Density-matrix conditions for a C₁₂H₁₂ non-Kekulé diradical with one square in the Hubbard model

The molecule is C₁₂H₁₂, with the SMILES [CH2]C([CH2])=CC1=CC(C(=C)C=C)=C1. Its 12 carbons, numbered in that order, have one π orbital each, and the 12 bonds are 1–2–3, 4–5–6–7–8–9, 10–11, 2–4, 5–12, 7–12 and 8–10. The Hamiltonian is H = −t Σ hᵢⱼ + U Σ nᵢ↑nᵢ↓, where hᵢⱼ = Σσ (c†ᵢσ cⱼσ + h.c.) hops along a bond. Here t = 1 and U = 1.5, so energies are in units of t.

We bound E₀, the lowest energy of this finite lattice model with 12 π electrons and any spin, by minimizing ⟨H⟩ under conditions that every two-electron density matrix obeys. The dual solutions are verified in interval arithmetic.

Bounds are rounded outwards (lower ones down, upper ones up, after a tiny safety margin that can shift even round values). Gaps, gains and their percentages come from the printed numbers.

The Hückel levels are ±2.353, ±1.848, ±1.519, ±0.765, ±0.396 and 0 (twice), so 12 free electrons leave an open shell, with two in the two orbitals at 0. The best determinant found, with Sᶻ = 1, gives E₀ ≤ −9.7511 and a Lanczos vector of spin 1 over 853,776 determinants gives E₀ ≤ −10.1879, a correlation energy of 0.4368.

Averaged over spin rotations and the four permutations of the atoms that preserve H, the one- and two-electron density matrices have 2967 distinct entries, which fix ⟨H⟩ and are tied by ⟨Σnᵢ⟩ = 12 and ⟨c†c(Σnᵢ − 12)⟩ = 0. Condition D asks for ⟨A†A⟩ ≥ 0 for every combination A of products cc, which gives blocks of 78 singlet and 66 triplet pairs. Alone, it lets all 66 electron pairs take the ground state of two electrons with the one-body terms divided by 11. That energy is at least −0.3902 for a singlet and −0.3819 for a triplet, so E₀ ≥ 66×(−0.3902) = −25.7532. This puts 10.27 electrons in one orbital.

Q does the same for c†c†, and G for c†c less a constant, with 144 charge and 144 spin operators. T1 and T2 ask for ⟨A†A + AA†⟩ ≥ 0 with A made of ccc or of c†cc, in which three-electron terms cancel. Here their terms lie on at most two atoms or on one of the 16 connected triples. Symmetry splits the blocks further.

conditions | largest block | seconds | E₀ ≥ | gap/correlation energy
DQ | 57 | 10 | −11.447 | 288%
DG | 102 | 28 | −10.352 | 38%
DQG | 102 | 32 | −10.3236 | 31%
DQG + T1 | 113 | 40 | −10.2823 | 22%
DQG + T2 terms within a bond | 102 | 38 | −10.3236 | 31%
DQG + T2 terms on any two atoms | 286 | 48 | −10.2801 | 21%
DQG + T1 + T2 | 349 | 79 | −10.2475 | 14%

The optima found violate the missing conditions by these lowest eigenvalues, for A with a unit vector of coefficients over distinct products of spin orbitals.

optimum | Q (singlet, triplet) | G (charge, spin) | T1 (spin ½, 3/2) | T2 (spin ½, 3/2)
D | −4.7, −4.7 | −16, −51 | −3.9, −2.8 | −25, −23
DQ | imposed | −0.38, −0.34 | −0.070, −0.026 | −0.40, −0.30
DG | −0.054, −0.0045 | imposed | −0.036, −0.013 | −0.052, −0.015
DQG | imposed | imposed | −0.0077, −0.010 | −0.012, −0.012
DQG + T1 | imposed | imposed | imposed | −0.020, −0.0065

A most violated T2 operator at the DQG optimum has 18%, 82% and 0% of its weight on one, two and three atoms. Of the 0.0761 that T1 and T2 gain together, T1 alone brings 54% and T2 within bonds 0%. Taking one block out of DQG lowers its unrounded bound by 0.187 for G's spin block, 0.055 for G's charge block, 0.024 for D's singlets and 0.024 for Q's singlets, and by under 0.001 for D's triplets or Q's triplets. Some of the uncertified optimal moments compare with the symmetry-averaged trial state's as follows.

moment | DQ | DQG | all five | trial state
⟨n₁↑n₁↓⟩ | 0.063 | 0.110 | 0.116 | 0.121
⟨n₂↑n₂↓⟩ | 0.105 | 0.192 | 0.201 | 0.204
⟨n₄↑n₄↓⟩ | 0.093 | 0.172 | 0.179 | 0.185
⟨n₅↑n₅↓⟩ | 0.101 | 0.184 | 0.194 | 0.199
⟨n₆↑n₆↓⟩ | 0.068 | 0.124 | 0.134 | 0.141
⟨h₁₂⟩ | 1.219 | 1.201 | 1.203 | 1.218
⟨h₂₄⟩ | 0.765 | 0.863 | 0.867 | 0.836
⟨h₄₅⟩ | 1.453 | 1.402 | 1.418 | 1.442
⟨h₅₆⟩ | 0.735 | 0.792 | 0.793 | 0.779
⟨h₆₇⟩ | 1.047 | 1.021 | 1.029 | 1.049
⟨S₁·S₂⟩ | −0.541 | −0.241 | −0.227 | −0.226
⟨S₂·S₄⟩ | −0.189 | −0.118 | −0.108 | −0.093
⟨S₄·S₅⟩ | −0.667 | −0.284 | −0.285 | −0.288
⟨S₅·S₆⟩ | −0.200 | −0.111 | −0.109 | −0.096
natural occupation 5 | 1.925 | 1.848 | 1.838 | 1.873
natural occupation 6 | 1.000 | 1.000 | 1.000 | 1.000
natural occupation 7 | 1.000 | 1.000 | 0.999 | 1.000
natural occupation 8 | 0.075 | 0.152 | 0.162 | 0.127

As U varies, the first three rungs give these lower bounds.

U | best determinant | trial spin | E₀ ≤ | DQ | DG | DQG | last gap/correlation energy
−4 | −29.095 | 0 | −30.430 | −264.001 | −31.022 | −30.901 | 35%
1 | −11.046 | 1 | −11.258 | −12.013 | −11.341 | −11.327 | 33%
2 | −8.581 | 1 | −9.233 | −10.974 | −9.488 | −9.445 | 33%
4 | −5.421 | 1 | −6.430 | −9.587 | −6.975 | −6.903 | 47%
8 | −2.923 | 1 | −3.763 | −7.901 | −4.415 | −4.359 | 71%
16 | −1.490 | 1 | −1.987 | −6.050 | −2.490 | −2.469 | 97%